Temple's bound as a function of the coupling for a sextic potential in two dimensions

(a) A particle in two dimensions has H = −∇² + V with V = r² + gP and P = r⁶ − 2r⁴ (ħ²/2m = 1). E₀ is its lowest energy. Enclose E₀ by explicit functions of a small g ≥ 0.
(b) As in (a), with P = r⁶ − r⁴.

Bounds are rounded outwards (lower ones down, upper ones up). Percentage gaps come from the rounded numbers as printed.

(a) The ground state has no node, so work among radial states. Here ∇²ψ = ψ″ + ψ′/r, with weight r.

At g = 0, φ = e^(−r²/2) has energy 2 and the next level is 6. As
  P + 6/5 = r⁶ − 2r⁴ + 6/5 = (r² − 4/3)²(r² + 2/3) + 2/135 ≥ 0
the next level stays at or above 6 − 6g/5. Averaging over the normalized φ², ⟨rⁿ⁺²⟩/⟨rⁿ⟩ = (n + 2)/2, so ⟨r²⟩ = 1, ⟨r⁴⟩ = 2, ⟨r⁶⟩ = 6, ⟨r⁸⟩ = 24, ⟨r¹⁰⟩ = 120, ⟨r¹²⟩ = 720, ⟨r¹⁴⟩ = 5040, ⟨r¹⁶⟩ = 40320, ⟨r¹⁸⟩ = 362880, ⟨r²⁰⟩ = 3628800, ⟨r²²⟩ = 39916800 and ⟨r²⁴⟩ = 479001600. Then
  ⟨P⟩ = ⟨r⁶ − 2r⁴⟩ = 6 − 4 = 2
  ⟨P²⟩ = ⟨r¹² − 4r¹⁰ + 4r⁸⟩ = 720 − 480 + 96 = 336
so for g < 5/4, Temple's inequality puts E₀ between η = 2 + 2g and η − 332g²/(4 − 16g/5).

The state ψ = (1 + gh)φ with h = −r⁶/12 − r⁴/8 − r²/2 + 5/4 has ⟨h⟩ = 0 and cancels the first order, leaving (H − η)ψ = g²Rφ with R = (P − 2)h = −r¹²/12 + r¹⁰/24 − r⁸/4 + 29r⁶/12 − 9r⁴/4 + r² − 5/2. Here
  ⟨h²⟩ = ⟨r¹²/144 + r¹⁰/48 + 19r⁸/192 − r⁶/12 − r⁴/16 − 5r²/4 + 25/16⟩ = 5 + 5/2 + 19/8 − 1/2 − 1/8 − 5/4 + 25/16 = 153/16
  ⟨R⟩ = ⟨−r¹²/12 + r¹⁰/24 − r⁸/4 + 29r⁶/12 − 9r⁴/4 + r² − 5/2⟩ = −60 + 5 − 6 + 29/2 − 9/2 + 1 − 5/2 = −105/2
  ⟨hR⟩ = ⟨r¹⁸/144 + r¹⁶/144 + 11r¹⁴/192 − 85r¹²/288 + r¹⁰/16 − 127r⁸/96 + 203r⁶/48 − 3r⁴ + 5r²/2 − 25/8⟩ = 2520 + 280 + 1155/4 − 425/2 + 15/2 − 127/4 + 203/8 − 6 + 5/2 − 25/8 = 11483/4
  ⟨R²⟩ = ⟨r²⁴/144 − r²²/144 + 25r²⁰/576 − 61r¹⁸/144 + 23r¹⁶/36 − 25r¹⁴/16 + 1075r¹²/144 − 139r¹⁰/12 + 535r⁸/48 − 199r⁶/12 + 49r⁴/4 − 5r² + 25/4⟩ = 3326400 − 277200 + 157500 − 153720 + 25760 − 7875 + 5375 − 1390 + 535/2 − 199/2 + 49/2 − 5 + 25/4 = 12300175/4
So the squared norm is N = 1 + 153g²/16, and the form of H − η is q = 11483g³/4 − 105g²/2. With Δ = 4 − 16g/5, Temple's inequality reads (Δq − g⁴⟨R²⟩)/(ΔN − q) ≤ E₀ − η ≤ q/N while ΔN > q, that is
  (−210g² + 11651g³ − 61684603g⁴/20)/(4 − 16g/5 + 363g²/4 − 58027g³/20) ≤ E₀ − η ≤ (11483g³/4 − 105g²/2)/(1 + 153g²/16)
Both sides start with the second-order term −105g²/2.

At three couplings, the last bounds on E₀ and their gap as a share of the second-order term are
g | lower | upper | numerical (uncertified) | size of that term | gap
1/620 | 2.0030960 | 2.0031013 | 2.0030997 | 0.000137 | 3.9%
1/248 | 2.007195 | 2.007400 | 2.007351 | 0.000854 | 24%
1/124 | 2.0109 | 2.0143 | 2.0136 | 0.00341 | 99.7%

(b) At g = 0, φ = e^(−r²/2) has energy 2 and the next level is 6. As
  P + 1/6 = r⁶ − r⁴ + 1/6 = (r² − 2/3)²(r² + 1/3) + 1/54 ≥ 0
the next level stays at or above 6 − g/6. Averaging over the normalized φ², ⟨rⁿ⁺²⟩/⟨rⁿ⟩ = (n + 2)/2, so ⟨r²⟩ = 1, ⟨r⁴⟩ = 2, ⟨r⁶⟩ = 6, ⟨r⁸⟩ = 24, ⟨r¹⁰⟩ = 120, ⟨r¹²⟩ = 720, ⟨r¹⁴⟩ = 5040, ⟨r¹⁶⟩ = 40320, ⟨r¹⁸⟩ = 362880, ⟨r²⁰⟩ = 3628800, ⟨r²²⟩ = 39916800 and ⟨r²⁴⟩ = 479001600. Then
  ⟨P⟩ = ⟨r⁶ − r⁴⟩ = 6 − 2 = 4
  ⟨P²⟩ = ⟨r¹² − 2r¹⁰ + r⁸⟩ = 720 − 240 + 24 = 504
so for g < 24/25, Temple's inequality puts E₀ between η = 2 + 4g and η − 488g²/(4 − 25g/6).

The state ψ = (1 + gh)φ with h = −r⁶/12 − r⁴/4 − r² + 2 has ⟨h⟩ = 0 and cancels the first order, leaving (H − η)ψ = g²Rφ with R = (P − 4)h = −r¹²/12 − r¹⁰/6 − 3r⁸/4 + 10r⁶/3 − r⁴ + 4r² − 8. Here
  ⟨h²⟩ = ⟨r¹²/144 + r¹⁰/24 + 11r⁸/48 + r⁶/6 − 4r² + 4⟩ = 5 + 5 + 11/2 + 1 − 4 + 4 = 33/2
  ⟨R⟩ = ⟨−r¹²/12 − r¹⁰/6 − 3r⁸/4 + 10r⁶/3 − r⁴ + 4r² − 8⟩ = −60 − 20 − 18 + 20 − 2 + 4 − 8 = −84
  ⟨hR⟩ = ⟨r¹⁸/144 + 5r¹⁶/144 + 3r¹⁴/16 − 13r¹²/144 − r¹⁰/3 − 59r⁸/12 + 22r⁶/3 − 4r⁴ + 16r² − 16⟩ = 2520 + 1400 + 945 − 65 − 40 − 118 + 44 − 8 + 16 − 16 = 4678
  ⟨R²⟩ = ⟨r²⁴/144 + r²²/36 + 11r²⁰/72 − 11r¹⁸/36 − 55r¹⁶/144 − 16r¹⁴/3 + 227r¹²/18 − 10r¹⁰ + 119r⁸/3 − 184r⁶/3 + 32r⁴ − 64r² + 64⟩ = 3326400 + 1108800 + 554400 − 110880 − 15400 − 26880 + 9080 − 1200 + 952 − 368 + 64 − 64 + 64 = 4844968
So the squared norm is N = 1 + 33g²/2, and the form of H − η is q = 4678g³ − 84g². With Δ = 4 − 25g/6, Temple's inequality reads (Δq − g⁴⟨R²⟩)/(ΔN − q) ≤ E₀ − η ≤ q/N while ΔN > q, that is
  (−336g² + 19062g³ − 14593379g⁴/3)/(4 − 25g/6 + 150g² − 18987g³/4) ≤ E₀ − η ≤ (4678g³ − 84g²)/(1 + 33g²/2)
Both sides start with the second-order term −84g².

The earlier formula gives the better lower bound at g = 1/123. At three couplings, the best bounds on E₀ and their gap as a share of the second-order term are
g | lower | upper | numerical (uncertified) | size of that term | gap
1/615 | 2.0062936 | 2.0063021 | 2.0062994 | 0.000222 | 3.8%
1/246 | 2.01485 | 2.01519 | 2.01510 | 0.00139 | 24%
1/123 | 2.0243 | 2.0295 | 2.0285 | 0.00555 | 94%